A wire with eight sharp bends

A hard-walled strip of width 1 has mitred corners. Its centre line comes from infinity, turns 90° left at A, runs 1.5, turns 105° right at B, runs 2.5, turns 60° left at C, runs 1.5, turns 60° left at D, runs 2, turns 105° right at E, runs 1.5, turns 45° left at F, runs 1.5, turns 45° left at G, runs 2, turns 60° left at H, and goes on for ever. Bound the eigenvalues λₙ of −∇² below the continuum's edge π².

Bounds are rounded outwards (lower ones down, upper ones up). Gaps and binding energies come from the printed numbers.

Let the two leads start 1/4 beyond the first and last inner corners. Cut each lead off. A hard wall at the cut raises the levels. A Robin wall with the coefficient κ = √(t − ε), where t is that lead's threshold, can only lower any level that lies below the energy ε. With ε at the edge, finite elements (Lehmann–Goerisch from below, Ritz from above) bracket the count:

lead kept, in widths | Robin levels ≥ | hard levels ≤ | count | time
0 | 8.113, 8.578, 9.465, 9.632, 10.05 | 8.529, 8.584, 9.777, 10.08 | 3 to 4 | 0.6 s
1/2 | 8.268, 8.579, 9.555, 9.658, 10.02 | 8.391, 8.582, 9.743, 9.948 | 3 to 4 | 0.7 s
3/2 | 8.323, 8.580, 9.621, 9.689, 9.990 | 8.335, 8.582, 9.698, 9.798, 10.24 | 4 | 0.8 s

Putting ε at each level gives the lower bounds below, and trial tails that decay at the rate κ give the upper ones. Binding is the edge minus the upper bound.

n | κ | lower | upper | binding/edge | gap/binding
1 | 1.24 | 8.32856 | 8.32942 | 15.6% | 0.056%
2 | 1.135 | 8.58052 | 8.58097 | 13.1% | 0.035%
3 | 0.4582 | 9.65934 | 9.65952 | 2.13% | 0.086%
4 | 0.3833 | 9.72244 | 9.72256 | 1.49% | 0.082%

So exactly four levels lie below the edge. By the same method, a lone bend has its lowest level in [9.8208, 9.8210] at 45°, [9.7195, 9.7199] at 60°, [9.1690, 9.1702] at 90° and [8.6429, 8.6454] at 105°. So by the upper bounds λ₁ binds 1.26 times as strongly as the sharpest bend alone. The table gives the trial probabilities (uncertified).

n | AB | BC | CD | DE | EF | FG | GH | both ends
1 | 50.1% | 34.6% | 0.3% | 0.1% | <0.1% | <0.1% | <0.1% | 14.9%
2 | 0.1% | 0.2% | 2.2% | 47.7% | 45.4% | 4.1% | 0.2% | 0.1%
3 | 1.4% | 10.6% | 15.4% | 4.8% | 1.7% | 9.7% | 27.6% | 28.8%
4 | 3.1% | 19.0% | 19.2% | 4.0% | 1.9% | 1.4% | 16.1% | 35.3%